Choosing N-representability conditions beyond P, Q and G: 11 electrons in 8 orbitals of the radical [CH2]C(=C)Cl with its C2–Cl bond stretched to 2.05 Å

The radical C₃H₄Cl (SMILES [CH2]C(=C)Cl, with its heavy atoms numbered from the left), with its C2–Cl bond stretched from 1.75 to 2.05 Å. It lies in the yz plane. Bond lengths in Å: C1–C2, C2–C3 1.37. We keep 11 electrons in 8 atom-centred combinations of ROHF/6-31G* orbitals of the doublet, and freeze the other 28. They are 1 = s(Cl), 2 = px(C1), 3 = px(C2), 4 = px(C3), 5 = py(Cl), 6 = px(Cl), 7 = sp(C2→Cl), 8 = sp(Cl→C2).

H = Σ h_pq E_pq + ½ Σ (pq|rs)(E_pq E_rs − δ_qr E_ps), where E_pq = a_p†a_q + b_p†b_q, and a and b annihilate up and down electrons. Our bounds are for this finite model, defined by these rounded integrals, with h_pq = h_qp, (pq|rs) = (qp|rs) = (rs|pq) and all others zero. Repulsion integrals under 2 were replaced by their mean field. All energies are in millihartree.
h11 = −4762, h22 = −2396, h33 = −3223, h44 = −2396, h55 = −4190, h66 = −4191, h77 = −3602, h88 = −4430, h17 = −61, h18 = −335, h23 = −123, h24 = 8, h26 = 4, h34 = −123, h36 = −43, h46 = 4, h78 = −255
(11|11) = 604, (11|22) = 162, (11|33) = 221, (11|44) = 162, (11|55) = 521, (11|66) = 523, (11|77) = 263, (11|88) = 507, (22|22) = 582, (22|33) = 328, (22|44) = 204, (22|55) = 174, (22|66) = 171, (22|77) = 308, (22|88) = 195, (33|33) = 642, (33|44) = 328, (33|55) = 237, (33|66) = 239, (33|77) = 589, (33|88) = 291, (44|44) = 582, (44|55) = 174, (44|66) = 171, (44|77) = 308, (44|88) = 195, (55|55) = 523, (55|66) = 466, (55|77) = 282, (55|88) = 484, (66|66) = 526, (66|77) = 281, (66|88) = 484, (77|77) = 722, (77|88) = 365, (88|88) = 595
(15|15) = 108, (16|16) = 108, (17|17) = 3, (18|18) = 81, (23|23) = 6, (27|27) = 2, (34|34) = 6, (37|37) = 47, (38|38) = 2, (47|47) = 2, (56|56) = 29, (57|57) = 2, (58|58) = 37, (68|68) = 37, (78|78) = 12
(11|17) = 12, (11|18) = −32, (11|36) = −4, (11|78) = −7, (22|15) = −10, (22|17) = −9, (22|18) = 19, (22|23) = −4, (22|24) = 8, (22|34) = −6, (22|36) = −2, (22|57) = −5, (22|58) = −7, (22|78) = −3, (33|17) = −23, (33|18) = 39, (33|23) = −10, (33|24) = 2, (33|34) = −10, (33|36) = −6, (33|78) = −7, (44|15) = 10, (44|17) = −9, (44|18) = 19, (44|23) = −6, (44|24) = 8, (44|34) = −4, (44|36) = −2, (44|57) = 5, (44|58) = 7, (44|78) = −3, (55|17) = 4, (55|18) = 22, (55|78) = 3, (66|17) = 4, (66|18) = 21, (66|78) = 3, (77|17) = −27, (77|18) = 55, (77|23) = −14, (77|24) = 2, (77|34) = −14, (77|78) = 6, (88|17) = 3, (88|18) = 64, (88|23) = −3, (88|34) = −3, (88|36) = 3, (88|78) = 17
(13|16) = −4, (13|37) = −3, (15|57) = 2, (15|58) = 24, (16|37) = 7, (16|38) = 5, (16|67) = 2, (16|68) = 24, (17|18) = −10, (18|36) = 4, (18|78) = 14, (27|37) = −4, (36|78) = 3, (37|47) = −4, (37|67) = 3, (37|68) = 8, (38|68) = 4

How cheaply can we bound the energy E of the lowest doublet to within 1? The variational 2-RDM (two-electron reduced density matrix) lower bound, or bootstrap, is a semidefinite program. Its unknowns are the one- and two-body moments (expectation values), and it minimizes ⟨H⟩ under conditions that the true state meets. The moments that it finds, the minimizer, need not be those of any state. They can be taken real, and averaged over spin rotations and the changes of orbitals' signs that leave H unchanged. For an open shell, averaging over rotations makes the program smaller but the bound weaker. We start with the sum rules ⟨N⟩ = 11, ⟨E_pq N⟩ = 11⟨E_pq⟩ and ⟨S²⟩ = ¾, and with ⟨O†O⟩ ≥ 0 for every O that removes two electrons (the P condition), adds two (Q) or moves one (G). At each step we try further conditions, going on to larger ones, up to a limit, if none gains much. We shortlist them by their results, and from that list keep the cheapest that meets the target, or else the cheapest that gains at least nine tenths as much as the best.

For orbital 1, say, α1 = a1†a1, β1 = b1†b1, α1′ = 1 − α1, n1 = E11, m1 = 2 − n1, q1 = n1 − 1, S1 is its spin, and z1 and s1 project on zero and single occupation. A configuration lists the number of electrons in each orbital. The upper bound comes from a truncated configuration-interaction (CI) trial state, here CISD (up to two electrons moved from 21112211), at −24849.16. Its main configurations, with their weights rounded down, are 21112211 35.7%, 21112202 19.3%, 21112220 5.2%, 22012211 5.1%, 21022211 5.1%, 21202211 4.8%. We build several such states with the help of full CI, which is affordable here, and pick one with a small error. Full CI also guides the search, by showing how much is left to gain. Numbers are computed in floating point unless they are called proved. Proved bounds are rounded outwards. Unproved energies and gains can be off by 1 in their last digit, as we round them so that they add up. Working uses the printed numbers, an expectation value given without working uses the unrounded moments, and a 0 may be a small number rounded.

Step 1. P, Q and G give −24856.83, which leaves a gap of 7.67. We show a few of the moments, rounded, in units of 10⁻⁴. We mostly pick ones that differ a lot from the trial state's, or that a test below depends on.
moment | meaning | trial state | minimizer
q4q7 | excess electrons in px(C3) times excess electrons in sp(C2→Cl) | 178 | 274
S2·S3 | spin correlation of px(C1) and px(C2) | −3015 | −3156
S3·S4 | spin correlation of px(C2) and px(C3) | −3015 | −3156
S3·S7 | spin correlation of px(C2) and sp(C2→Cl) | 173 | 343
S3·S8 | spin correlation of px(C2) and sp(Cl→C2) | −183 | −377
S4·S8 | spin correlation of px(C3) and sp(Cl→C2) | 114 | 241
E81 | an electron from s(Cl) to sp(Cl→C2) | 120 | 166
Against the trial state, the minimizer changes the terms of H that move no electrons by −6.0. Among the others, it saves most on moving an electron from s(Cl) to sp(Cl→C2) (−1.3), then an electron from px(C1) to px(C2) (−1.1), then an electron from px(C2) to px(C3) (−1.1).

Erdahl's T1 condition is ⟨O†O + OO†⟩ ≥ 0 for any sum O of products of three annihilators. The three-body terms cancel. T2 is like T1, but for products of a creator followed by two annihilators. The negative eigenvalues of the whole T1 matrix, over spin orbitals, add up to −1876 in those units, with most weight on products of the orbitals 234 (21%), 278 (11%), 478 (11%) and 223 (5%). Those of T2 add up to −8007, led by 3†23 (5%), 3†34 (5%), 2†34 (3%) and 4†23 (3%).

To find the numbered tests, we scan thousands of simple inequalities at the minimizer, and pick a few that it breaks, favouring short ones with a large estimated gain.

(1) This tests the spins and occupations of px(C3), sp(C2→Cl) and sp(Cl→C2) with the T2 operators u = E48a7, v = E47a8 and w = E37a7, writing (u,v) for ⟨u†v + vu†⟩.
(u,u) = ⟨½ − ½ q4q7 − ½ q4q8 + ½ q7q8 − 2 S4·S8⟩ = 5000 − ½(274) − ½(−263) + ½(−4009) − 2(241) = 2508
(v,v) = ⟨½ − ½ q4q7 − ½ q4q8 + ½ q7q8 − 2 S4·S7⟩ = 5000 − ½(274) − ½(−263) + ½(−4009) − 2(−90) = 3170
(w,w) = ⟨½ − ½ s7 − ½ q3q7⟩ = 5000 − ½(5964) − ½(−627) = 2331.5
(u,v) = ⟨−¼ + ¼ q4q7 + ¼ q4q8 − ¼ q7q8 + S4·S7 + S4·S8 − S7·S8⟩ = −2500 + ¼(274) + ¼(−263) − ¼(−4009) + (−90) + 241 − (−4451) = 3107
(u,w) = ⟨½ E84E37⟩ = ½(−3077) = −1538.5
(v,w) = ⟨−½ E34E87 − ½ E84E37⟩ = −½(6791) − ½(−3077) = −1857
For O = 9u − 8v − w, (O,O) = 81(2508) + 64(3170) + 2331.5 − 144(3107) − 18(−1538.5) + 16(−1857) = −41067.5, which is impossible. The trial state gives 8219.

(2) An odd number of electrons in px(C1), px(C2), px(C3) and px(Cl) leaves a net spin. With Y = q2 + q3 + q4 − m6 and T = S2 + S3 + S4 + S6, Y + 2Tz is odd, so its square is at least 1, and averaging over rotations gives 3Y² + 4T² ≥ 3.
⟨Y²⟩ = ⟨3 + m6 − s2 − s3 − s4 + 2 z6 + 2 q2q3 + 2 q2q4 − 2 q2m6 + 2 q3q4 − 2 q3m6 − 2 q4m6⟩ = 30000 + 161 − 7912 − 6556 − 7912 + 2(3) + 2(−1674) + 2(−391) − 2(29) + 2(−1674) − 2(90) − 2(29) = 13
⟨T²⟩ = ⟨¾ s2 + ¾ s3 + ¾ s4 + ¾ s6 + 2 S2·S3 + 2 S2·S4 + 2 S2·S6 + 2 S3·S4 + 2 S3·S6 + 2 S4·S6⟩ = ¾(7912) + ¾(6556) + ¾(7912) + ¾(155) + 2(−3156) + 2(1447) + 2(−42) + 2(−3156) + 2(−39) + 2(−42) ≈ 6925
⟨3Y² + 4T² − 3⟩ = 3(13) + 4(6925) − 30000 = −2261, which is impossible. The trial state gives 145.

Braces limit O to some orbitals. Three sets in braces give the orbitals for each of O's three factors. Doublet or quartet limits O to that spin. We can ask that a few orbitals have a positive reduced density matrix, with only the electron numbers and spins that the other orbitals can complete. Its higher moments are new unknowns, shared with any other condition on those orbitals.
A condition's cost is its number of Lagrange multipliers: one for an equation or inequality, and r(r + 1)/2 for each spin block with r rows, which makes 6304 for P, Q and G. Its least eigenvalue is that of its matrix at the current minimizer, in the moments' units, with a row for each distinct product of operators. Its gain is the rise in the bound when we add it and solve again. A density matrix has a row for each allowed state. Higher moments are chosen to make the least eigenvalue as large as possible, even where kept conditions share them.
To search for good orbitals for a type of condition, we estimate the gains of many choices, solve with up to three of the most promising, and list the best. Other candidates may just take the orbitals of a numbered test. In all we solve with 10 conditions, and list 7.
condition | cost | least eigenvalue | gain
T2 on {3,4}†{7}{7,8} | 24 | −99 | 0.67
quartet T2 on {2,3,4,6} | 300 | −163 | 2.32
density matrices of {2,3,4}, {2,7,8} and {4,7,8} | 312 | −9.9 | 3.32
density matrix of {2,3,4,6} | 847 | −3.8 | 4.31
density matrix of {3,4,7,8} | 847 | −3.2 | 2.10
T1 on {2,3,4,7,8} | 875 | −143 | 3.54
T1 on {2,3,4,6,7} | 875 | −97 | 4.18
We keep the density matrix of {2,3,4,6}, and the gap falls to 3.36.

Step 2.
moment | meaning | trial state | minimizer
S3·S7 | spin correlation of px(C2) and sp(C2→Cl) | 173 | 408
S3·S8 | spin correlation of px(C2) and sp(Cl→C2) | −183 | −422
S7·S8 | spin correlation of sp(C2→Cl) and sp(Cl→C2) | −4393 | −4420
E81 | an electron from s(Cl) to sp(Cl→C2) | 120 | 145
E73² | a pair from px(C2) to sp(C2→Cl) | −74 | −247

The negative eigenvalues of T1 add up to −643, led by 378 (13%), 278 (8%), 478 (8%) and 234 (6%). Those of T2 add up to −3387, led by 7†78 (6%), 8†78 (5%), 3†78 (4%) and 7†37 (4%).

(3) This tests the amplitude for moving an electron from s(Cl) to sp(Cl→C2) with the T2 operators u = b7†a7a8, v = b3†a3a8 and w = b7†a1a7.
(u,u) = ⟨α7β7′α8 + α7′β7α8′⟩ = ⟨½ s7 + ⅔ S7·S8⟩ = ½(5910) + ⅔(−4420) ≈ 8.3
(v,v) = ⟨α3β3′α8 + α3′β3α8′⟩ = ⟨½ s3 + ⅔ S3·S8⟩ = ½(6475) + ⅔(−422) ≈ 2956
(w,w) = ⟨α1α7β7′ + α1′α7′β7⟩ = ⟨½ s7 + ⅔ S1·S7⟩ = ½(5910) + ⅔(−8) ≈ 2950
(u,v) = ⟨−a3†b7†b3a7⟩ = ⟨⅔ S3·S7⟩ = ⅔(408) = 272
(u,w) = ⟨−a8†a1α7 + a8†a1β7⟩ = ⟨⅙ E81 + ⅙ E81q7 + ⅓ E71E87⟩ = ⅙(145) + ⅙(−80) + ⅓(−368) ≈ −112
(v,w) = 0
For O = 20u − 2v + w, (O,O) = 400(8.3) + 4(2956) + 2950 − 80(272) + 40(−112) − 4(0) = −8146, which is impossible. The trial state gives 7161.

T2′ extends T2 by letting each of its two squares add its own single annihilators, on any of the same orbitals, to O.
(4) This tests the spins and occupations of px(C2), sp(C2→Cl) and sp(Cl→C2) with the T2′ operators u = E73a7, v = a8E83 and w = n7a3.
(u,u) = ⟨½ + ½ q7 + ½ s7 − 2 S3·S7⟩ = 5992
(v,v) = ⟨½ − ½ q8 + ½ s8 − 2 S3·S8⟩ = 7637
(w,w) = ⟨2 + 2 q7 − s7⟩ = 9502
(u,v) = ⟨−¼ − ¼ q7 + ¼ q8 + ¼ q7q8 + S7·S8⟩ = −6781
(u,w) = ⟨−1 − q7 + ½ s7⟩ = −4751
(v,w) = ⟨½ + ½ q7 − ½ q8 − ½ q7q8⟩ = 4723
For O = 11u + 9v + w, (O,O) = 121(5992) + 81(7637) + 9502 + 198(−6781) + 22(−4751) + 18(4723) = −9015, which is impossible. The trial state gives 9652.

We solve with 13 conditions, and list 9.
condition | cost | least eigenvalue | gain
(3) with any coefficients | 6 | −20 | 0.32
density matrix of {3,7,8} | 104 | −4.5 | 1.30
T1 on {3,7}{7,8}{2,4,7,8} | 238 | −34 | 0.44
quartet T2 on {1,3,7,8} | 300 | −28 | 0.49
(4) for every choice of orbitals | 336 | – | 0.11
density matrices of {2,4,7}, {2,7,8}, {3,7,8} and {4,7,8} | 416 | −4.5 | 1.32
density matrix of {1,3,7,8} | 847 | −1.5 | 1.38
T1 on {2,3,4,7,8} | 875 | −39 | 0.81
T1 on {2,3,4,6,7} | 875 | −5.4 | 0.11
The last addition has cut the gain of T1 on {2,3,4,6,7} from 4.18 to 0.11. We keep the density matrix of {3,7,8}, and the gap falls to 2.06.

Step 3.
moment | meaning | trial state | minimizer
S2·S7 | spin correlation of px(C1) and sp(C2→Cl) | −121 | −97
S3·S7 | spin correlation of px(C2) and sp(C2→Cl) | 173 | 287
S3·S8 | spin correlation of px(C2) and sp(Cl→C2) | −183 | −315
E81 | an electron from s(Cl) to sp(Cl→C2) | 120 | 146
E81² | a pair from s(Cl) to sp(Cl→C2) | −58 | −120

The negative eigenvalues of T1 add up to −394, led by 278 (14%), 478 (14%), 248 (6%) and 247 (5%). Those of T2 add up to −1562, led by 7†78 (5%), 2†78 (4%), 4†78 (4%) and 7†27 (3%).

We solve with 10 conditions, and list 6.
condition | cost | least eigenvalue | gain
T1 on {7,8}{2,3,4}{2,3,4} | 192 | −33 | 0.06
quartet T2 on {1,3,7,8} | 300 | −0.84 | 0.00
density matrices of {1,7,8}, {2,4,7}, {2,7,8} and {4,7,8} | 416 | −3.3 | 0.05
density matrix of {1,3,7,8} | 847 | −0.11 | 0.08
density matrix of {2,3,4,7} | 847 | −0.44 | 0.67
T1 on {2,3,4,7,8} | 875 | −62 | 0.09
We keep the density matrix of {2,3,4,7}, and the gap falls to 1.39.

Step 4.
moment | meaning | trial state | minimizer
S2·S7 | spin correlation of px(C1) and sp(C2→Cl) | −121 | −177
S2·S8 | spin correlation of px(C1) and sp(Cl→C2) | 114 | 168
S4·S7 | spin correlation of px(C3) and sp(C2→Cl) | −121 | −177
E36 | an electron from px(Cl) to px(C2) | 1125 | 1178
E81 | an electron from s(Cl) to sp(Cl→C2) | 120 | 139
Against the trial state, the minimizer changes the terms of H that move no electrons by +0.44. Among the others, it saves most on moving an electron from px(Cl) to px(C2) (−0.58), then an electron from s(Cl) to sp(Cl→C2) (−0.48), then a pair from s(Cl) to sp(Cl→C2) (−0.48).

The negative eigenvalues of T1 add up to −224, led by 278 (22%), 478 (22%), 277 (7%) and 477 (7%). Those of T2 add up to −917, led by 8†28 (6%), 8†48 (6%), 2†78 (6%) and 4†78 (6%).

We solve with 18 conditions, and list 12. From a long list like this one we also drop some at random, but never the best of all.
condition | cost | least eigenvalue | gain
T1 on {2,4,7,8} | 220 | −74 | 0.01
quartet T2 on {2,4,7,8} | 300 | −39 | 0.01
density matrices of {2,3,5}, {2,4,5}, {2,7,8} and {4,7,8} | 416 | −4.3 | 0.01
density matrix of {1,3,7,8} | 847 | −0.08 | 0.05
T1 on {2,3,4,7,8} | 875 | −75 | 0.02
T1 on {2,3,4}{1,3,4,7,8}{2,3,4,7,8} | 1960 | −83 | 0.05
T2 on {2,4,7,8} | 2380 | −91 | 0.01
quartet T2 on {5,7,8}†{1,3,4,5,6,7,8}{2,3,4,5,6,7,8} | 3570 | −39 | 0.02
T1 on {2,3,4,7}{1,3,4,6,7,8}{2,3,4,6,7,8} | 5645 | −83 | 0.14
T1 on {1,2,3,4,6,7,8} | 6958 | −83 | 0.15
T2 on {1,7,8}†{1,2,3,6,7,8}{1,3,4,6,7,8} | 12027 | −99 | 0.08
all of T1 | 15792 | −83 | 0.17
We keep all of T1, and the gap falls to 1.22.

In one more step we solve with 1 condition, but the one that we would keep narrows the gap by under 1%. We stop without it.

These four additions cost 17590, and fall short of the target. Leaving out each addition in turn would lose 0.08, 0.10, 0.45 and 0.17. For comparison, P, Q and G would leave 1.97 with all of T1 at a cost of 15792, or 0.85 with all of T2′ at a cost of 164856.

For the member of the multiplet with Sz = S, which S₊ annihilates, instead of the average over rotations, P, Q and G alone would cost 18200 and leave an energy gap of 2.99.

For the conditions that we kept, the Lagrange multipliers write H as a constant plus terms with nonnegative expectation values (a sum-of-squares certificate, too long to print). Rounding them and the trial state, checking in exact arithmetic and rounding the result outwards proves −24850.38 ≤ E ≤ −24849.15.
Evaluating the certificate in the trial state shows where the remaining gap is, rounded so as to add up: 0.24 in Q, 0.57 in G, 0.11 in the density matrix of {2,3,4,6}, 0.02 in the density matrix of {3,7,8}, 0.11 in the density matrix of {2,3,4,7} and 0.17 in all of T1. The other condition has under 0.01. Full CI gives −24849.89, so 0.73 of the gap is the trial state's own error.